Rydberg blockade on a king's graph with vacancies (32 atoms), at detuning Δ = 0.5

32 atoms sit on a square grid of spacing 1 (dots are empty):
  1  2  3  4  5  6
  7  8  9 10 11 12
  . 13 14 15 16 17
 18 19  . 20 21 22
 23 24 25  .  . 26
 27 28 29 30 31 32
A radius of 1.6 blockades 83 pairs. No such pair may be doubly excited. In units of half the Rabi frequency, H = −Σ σˣᵢ − Δk on the allowed configurations, where k counts excited atoms and Δ = 0.5. Bound the lowest energy E₀.

Bounds, including those on Hψ/ψ, ⟨k⟩ and the cliques' levels, are rounded outwards (lower ones down, upper ones up). Widths come from the printed bounds.

Keeping the blockade only inside the cliques {1,2,7,8}, {3,4,9,10}, {5,6,11,12}, {13,18,19}, {14,15,20}, {16,17,21,22}, {23,24,27,28}, {25,29,30}, {26,31,32} enlarges the space, which can only lower the energy. Each clique is then a superatom whose drive grows as √size, with lowest level −(0.5 + √(0.25 + 4×4))/2 > −2.266 and −(0.5 + √(0.25 + 4×3))/2 = −2, so E₀ ≥ −5×2.266 − 4×2 = −19.33.

Off-diagonal elements are ≤ 0, so E₀ ≥ min Hψ/ψ for any ψ > 0 (Barta). The N(k) configurations with k excitations leave at most F(k) atoms free to be excited. Take ψ = 0.61ᵏ. Then Hψ/ψ (last column) is lowest for an excited set that leaves the most free:
k | N | such a set | its free atoms | F | −k/0.61 − 0.5k − 0.61F ≥
0 | 1 | {} | {1…32} | 32 | −19.52
1 | 32 | {32} | {1…25,27,28,29,30} | 29 | −19.83
2 | 413 | {30,32} | {1…24,27,28} | 26 | −20.14
3 | 2798 | {1,30,32} | {3,4,5,6,9…24,27,28} | 22 | −19.84
4 | 10,865 | {18,27,29,31} | {1…12,14,15,16,17,20,21,22} | 19 | −20.15
5 | 24,857 | {1,18,27,29,31} | {3,4,5,6,9,10,11,12,14,15,16,17,20,21,22} | 15 | −19.85
6 | 33,259 | {18,20,22,27,29,31} | {1…12} | 12 | −20.16
7 | 24,968 | {1,3,13,20,22,30,32} | {5,6,11,12,23,24,27,28} | 8 | −19.86
8 | 9522 | {1,3,5,13,15,17,26,30} | {23,24,27,28} | 4 | −19.56
9 | 1408 | {1,3,5,13,15,17,23,25,26} | {} | 0 | −19.26
So this ψ gives E₀ ≥ −20.16. From above, ψ = 0.6ᵏ weights the rows by N×0.36ᵏ ≈ 1, 11.5, 53.5, 131, 182, 150, 72.4, 19.6, 2.69, 0.143. The unrounded weights give ⟨k⟩ ≥ 4.1427, so E₀ ≤ −(0.5 + 2/0.6)⟨k⟩ ≤ −15.88.

Now let ψ be any function of k. Barta gives E₀ ≥ −19.97 if every ratio r(k) = ψ(k+1)/ψ(k) has F(k)r(k) ≤ 19.97 − 0.5k − k/r(k−1). Rounding each down:
  r(0) = 19.97/32 → 0.624
  r(1) = (19.97 − 0.5 − 1/0.624)/29 → 0.6161
  r(2) = (19.97 − 1 − 2/0.6161)/26 → 0.6047
  r(3) = (19.97 − 1.5 − 3/0.6047)/22 → 0.614
  r(4) = (19.97 − 2 − 4/0.614)/19 → 0.6029
  r(5) = (19.97 − 2.5 − 5/0.6029)/15 → 0.6117
  r(6) = (19.97 − 3 − 6/0.6117)/12 → 0.5967
  r(7) = (19.97 − 3.5 − 7/0.5967)/8 → 0.5923
  r(8) = (19.97 − 4 − 8/0.5923)/4 → 0.6158
and finally 19.97 − 4.5 − 9/0.6158 ≈ 0.85 ≥ 0. This is a tridiagonal eigenproblem with squared off-diagonals (k+1)F(k) = 32, 58, 78, 88, 95, 90, 84, 64, 36. Rayleigh's upper bound replaces F(k) by its mean (k+1)N(k+1)/N(k), giving 32, 2²×413/32 ≈ 51.6, 3²×2798/413 ≈ 61.0, 4²×10865/2798 ≈ 62.1, 5²×24857/10865 ≈ 57.2, 6²×33259/24857 ≈ 48.2, 7²×24968/33259 ≈ 36.8, 8²×9522/24968 ≈ 24.4, 9²×1408/9522 ≈ 12.0.

Barta's and Rayleigh's bounds, each optimized separately, with parameters counted after symmetry and widths relative to the 11.9793 that driving provably gains below −4.5:
  ψ(k), from the two tridiagonal eigenvalues (9 parameters): [−19.9625, −15.9173], 34%
  a factor per excited atom (32 parameters, 1 s): [−19.2287, −16.3807], 24%
  × a function of k (40 parameters, 5 s): [−18.6219, −16.3911], 19%
  × a factor per free atom (68 parameters, 16 s): [−17.0282, −16.4703], 4.7%
  eigenvector (all 108,123 configurations, 0.9 s): [−16.4794, −16.4793]

Elsewhere ψ(k) gives [−6.86, −6.21] at Δ = −4, [−17.49, −14.02] at Δ = 0, [−28.95, −23.87] at Δ = 2 and [−181.79, −180.59] at Δ = 20. For large Δ the ends approach −9Δ − 36/Δ and −9Δ − 12.0/Δ.